An exciton in a square quantum well in a magnetic field

An electron and a hole with m_h/m_e = 4 lie between hard walls at z = 0 and 0.125. With p their relative momentum in the plane and r their distance, H = ½(p + A)² − 0.4∂²/∂z_e² − 0.1∂²/∂z_h² − 1/r, and A = 0.25(−y, x), in effective atomic units. In the continuum, enclose E, the lowest level with L_z = 0 that is even about the midplane, measured from 32π² + 0.25.

Bounds are rounded outwards (lower ones down, upper ones up), with the costs Δ rounded down, and θ and the lowest K up. Percentages come from the printed bounds, and the one after “at most” is rounded up.

With ρ the distance in the plane, 1/r ≤ 1/ρ, and dropping the diamagnetic term gives the two-dimensional level n = 1/2, E ≥ −2 − 0.25, the last term being B(L_z − 1)/2.

Subband n is sin(nπz/0.125). The next six pairs of electron and hole subbands of even parity, (1, 3), (2, 2), (1, 5), (2, 4), (3, 1) and (3, 3), cost 8/5, 3, 24/5, 27/5, 32/5 and 8 times 32π² more than the lowest, or at least Δ = 505, 947, 1515, 1705, 2021 and 2526. Hydrogen's ground state and the diamagnetic inequality give ⟨1/r⟩ ≤ √(2⟨K⟩) for the whole kinetic energy K. The ratio of that bound to K's excess over the threshold falls as K grows. So in the higher subbands it is greatest at their lowest K, about 822, where it's √1644/505 ≤ θ = 0.081. So 0.919Δ is left after the attraction. Let V(ρ) be the elements of 1/r from the lowest subband, with V₁ the diagonal one. Keeping that subband alone, the planar well of depth V₁ bounds E from above. Completing a square with each higher subband's remaining cost gives the deeper well W = V₁ + ΣV²/(0.919Δ), which bounds it from below. The table shows three of the V. Its W sums five, unrounded, and charges the rest of the variance to the sixth Δ.
ρ | 1/ρ | V₁ | V to (1, 3) | V to (2, 2) | V to (1, 5) | variance of 1/r | W | 0.98/ρ + 0.05 + 0.03125ρ²
0.005 | 200 | 64.1 | −13 | 26 | −0.28 | 2600 | 66.1 | 196
0.009 | 111 | 50.6 | −9.1 | 17 | −0.26 | 870 | 51.3 | 109
0.02 | 50.0 | 33.4 | −4.3 | 7.8 | −0.22 | 130 | 33.5 | 49.1
0.03 | 33.3 | 25.7 | −2.5 | 4.5 | −0.18 | 38 | 25.7 | 32.7
0.06 | 16.7 | 15.1 | −0.72 | 1.3 | −0.082 | 2.7 | 15.1 | 16.4
0.1 | 10.0 | 9.57 | −0.22 | 0.38 | −0.032 | 0.25 | 9.57 | 9.85
0.2 | 5.00 | 4.94 | −0.034 | 0.058 | −0.0059 | 0.0058 | 4.94 | 4.95
0.4 | 2.50 | 2.49 | −0.0045 | 0.0078 | −8.2e-4 | 1.0e-4 | 2.49 | 2.51
0.7 | 1.43 | 1.43 | −8.6e-4 | 0.0015 | −1.6e-4 | 3.7e-6 | 1.43 | 1.47
1 | 1.00 | 0.999 | −3.0e-4 | 5.1e-4 | −5.5e-5 | 4.4e-7 | 0.999 | 1.06
The last column is proved to exceed W, so E ≥ −0.25 − 0.05 − 0.98²/(2·0.5²) ≥ −2.23. The mean squared separation along z is (1/64)·(1/6 − 1/π²) ≈ 0.001021, so far out V₁ ≈ 1/ρ − 5.11e-4/ρ³.

Fine staircases put V₁'s level between −1.95446 and −1.95229, so E ≤ −1.95229. All the V² add up to the variance of 1/r in the lowest subband, so W's sum can stop after a few terms, with the remainder charged to the next Δ:
terms | next Δ | lower | gap/binding | seconds
0 | 505 | −1.95982 | 0.39% | 0.5
1 | 947 | −1.95752 | 0.27% | 0.5
2 | 1515 | −1.95683 | 0.23% | 0.5
3 | 1705 | −1.95671 | 0.23% | 0.4
5 | 2526 | −1.95641 | 0.21% | 0.4
So one subband misses at most 0.22% of the binding energy, which is taken at the upper bound. The staircases' own error is 53% of the last gap.

The one-subband state has ⟨ρ⟩ ≈ 0.553 and ⟨V₁⟩ ≈ 3.25, and ⟨V²⟩/Δ is 0.20/505 ≈ 4.0e-4 for (1, 3), 0.69/947 ≈ 7.3e-4 for (2, 2), 5.4e-4/1515 ≈ 3.6e-7 for (1, 5), 0.068/1705 ≈ 4.0e-5 for (2, 4) and 0.20/2021 ≈ 9.9e-5 for (3, 1) (uncertified).

Scaling the width, with each E measured from its own subband:
width | θ | lower | upper | gap/binding
0.0375 | 0.025 | −2.13306 | −2.13163 | 0.067%
0.075 | 0.049 | −2.04882 | −2.04638 | 0.12%
0.1 | 0.065 | −2.00030 | −1.99706 | 0.16%
0.125 | 0.081 | −1.95641 | −1.95229 | 0.21%
0.15 | 0.097 | −1.91637 | −1.91126 | 0.27%